First hole band in a continuum model of alternately twisted trilayer WS₂ at 4.5°, with a 2 meV bias

Take a moiré period of 4.0 nm and a mass of 0.4 mₑ, rounded so that a wave p = (h, j), in reciprocal vectors 60° apart, costs 313|p|² = 313(h² + hj + j²) meV. Summing over g = (1, 0), (−1, 1), (0, −1), and with illustrative couplings, one valley's holes see −42 Σ cos(g·r + 108°) + 1 in layer 1, −84 Σ cos(g·r − 108°) in layer 2 and −42 Σ cos(g·r + 108°) − 1 in layer 3. Tunnelling out of layer 2 multiplies by −6 Σ exp(iq·r), over q = (−1/3, −1/3), (2/3, −1/3), (−1/3, 2/3). Bloch vector k has p = k + G + K in layers 1 and 3 and k + G − K in layer 2, with K = (1/3, 1/3). G is any reciprocal vector. With bands E₁(k) ≤ E₂(k) ≤ …, bound the first one's width W and the gap Δ = min E₂ − max E₁, and test whether the band is topological.

Bounds not marked as approximate are rounded outwards (lower ones down, upper ones up), scaled squared distances up and margins down. Percentages and bounds on W and Δ come from the printed numbers.

The potential is at least −246.5 and the tunnelling at most 25.5 in norm, so H ≥ 313|p|² − 272. Using that on the waves beyond a cutoff, in the Schur complement, gives a lower matrix to set against Ritz's. At Γ and ±K, combine each wave with its turns by 120°, which takes (1, 0) to (−1, 1), and by 240°, weighted by 1, ωᵐ and ω²ᵐ, with ω = exp(2πi/3). H conserves this rotation index m, and the waves with |p|² ≤ 1/3 give these small matrices:

k | m | layer: diagonal entry | size of coupling | lowest level ≤ | with more waves
Γ | 0 | 1: 313/3 + 1 − 42 cos 108° ≈ 118.31; 2: 313/3 − 84 cos 108° ≈ 130.29; 3: 313/3 − 1 − 42 cos 108° ≈ 116.31 | 12, 12 | 105.6 | [101.9, 102.0]
Γ | 1 | 1: 313/3 + 1 − 42 cos 228° ≈ 133.44; 2: 313/3 − 84 cos 228° ≈ 160.54; 3: 313/3 − 1 − 42 cos 228° ≈ 131.44 | 6, 6 | 129.8 | [122.0, 122.1]
Γ | 2 | 1: 313/3 + 1 − 42 cos 348° ≈ 64.25; 2: 313/3 − 84 cos 348° ≈ 22.17; 3: 313/3 − 1 − 42 cos 348° ≈ 62.25 | 6, 6 | 20.5 | [−2.1, −2.0]
K | 0 | 1: 313/3 + 1 − 42 cos 108° ≈ 118.31; 2: 0; 3: 313/3 − 1 − 42 cos 108° ≈ 116.31 | 6√3, 6√3 | −1.8 | [−40.3, −40.2]
K | 1 | 1: 313/3 + 1 − 42 cos 348° ≈ 64.25; 3: 313/3 − 1 − 42 cos 348° ≈ 62.25 | 0 | 62.3 | [55.6, 55.7]
K | 2 | 1: 313/3 + 1 − 42 cos 228° ≈ 133.44; 3: 313/3 − 1 − 42 cos 228° ≈ 131.44 | 0 | 131.5 | [126.5, 126.6]
−K | 0 | 1: 1; 2: 313/3 − 84 cos 108° ≈ 130.29; 3: −1 | 6√3, 6√3 | −2.1 | [−11.3, −11.2]
−K | 1 | 2: 313/3 − 84 cos 348° ≈ 22.17 | – | 22.2 | [−1.7, −1.6]
−K | 2 | 2: 313/3 − 84 cos 228° ≈ 160.54 | – | 160.6 | [140.8, 140.9]

In the whole zone |k| ≤ 1/√3, and one lower matrix serves for all levels below 58 if the omitted waves lie higher:

waves | omitted waves at least | upper − lower for E₁ and E₂ at the corners
36 | 313(√(13/3) − 1/√3)² − 272 ≈ 436 | up to about 1.3
63 | 313(√(19/3) − 1/√3)² − 272 ≈ 905 | up to about 0.12
108 | 313(√(31/3) − 1/√3)² − 272 ≈ 1905 | up to about 0.00068

The rotations and a mirror with complex conjugation leave 1/6 of the zone, a triangle with corners Γ = (0, 0), K′ = (2/3, −1/3) and K = (1/3, 1/3) (K′ is equivalent to −K). Cut it into cells, and let μ ≤ E₁ be the lower matrix's least eigenvalue. For any point c, μ − 313|k − c|² is concave in k, so its least value at the corners bounds the whole cell. With rounded entries, four triangles give E₁ ≥ −47.2:

corners | μ there | c | 313 × squared distance to c | least difference
Γ, (1/3, −1/6), (1/6, 1/6) | −2.1, −7.7, −23.1 | (0.2, 0.1) | 22.0, 16.7, 1.1 | −24.4
(1/6, 1/6), (1/3, −1/6), K | −23.1, −7.7, −40.3 | (0.33, 0.19) | 9.8, 39.5, 6.6 | −47.2
(1/3, −1/6), (1/2, 0), K | −7.7, −23.2, −40.3 | (0.33, 0.19) | 39.5, 10.3, 6.6 | −47.2
(1/3, −1/6), K′, (1/2, 0) | −7.7, −11.3, −23.2 | (0.52, −0.09) | 17.3, 14.1, 2.1 | −25.4

From above, freeze each cell's lowest state at its centre. Its energy is convex in k, so the corners prove E₁ ≤ 16.8:

corners | frozen state's energy there
Γ, (1/3, −1/6), (1/6, 1/6) | 11.0, 1.3, −10.4
(1/6, 1/6), (1/3, −1/6), K | −21.8, 16.8, −31.1
(1/3, −1/6), (1/2, 0), K | 16.7, −21.9, −31.0
(1/3, −1/6), K′, (1/2, 0) | 1.5, 6.8, −9.4

E₂ is bounded from below like E₁, after adding to the lower matrix a large multiple of the projector on the centre's lowest state, which has rank one. Conversely, E₁ ≤ −40.204 at K, E₁ ≥ −2.079 at Γ and E₂ ≤ −8.787 at K′, so Δ ≤ −6.708 and W ≥ 38.125. The slack is the distance to that, as a share of it. Now bisect the worst cell repeatedly, each half keeping its parent's bound if that is better. Here the corner values and distances aren't rounded.

triangles, at most | min E₁ ≥ | max E₁ ≤ | min E₂ ≥ | W ≤ | slack | time
4 | −46.9 | 16.8 | −10.2 | 63.7 | 67% | 0.3 s
16 | −40.3 | 0.5 | −8.8 | 40.8 | 7.0% | 1.2 s
64 | −40.229 | −2.078 | −8.788 | 38.151 | 0.068% | 1.8 s

So 38.125 ≤ W ≤ 38.151 and −6.710 ≤ Δ ≤ −6.708 meV. The bands overlap in energy, so these bounds don't show that band 1 is separate, or decide its Chern number.

As the bias (half of which is added to layer 1, and half taken from the last layer) varies from its 2 meV, these are the lowest state's m and the least margin by which it lies below the next:

bias | Γ | K | −K
0 | 2, by 58 | 0, by 96 | 0, by 1.3
5 | 2, by 56 | 0, by 94 | 0, by 5.1
15 | 2, by 51 | 0, by 89 | 0, by 14
40 | 2, by 39 | 0, by 76 | 0, by 28
80 | 2, by 20 | 0, by 56 | 0, by 48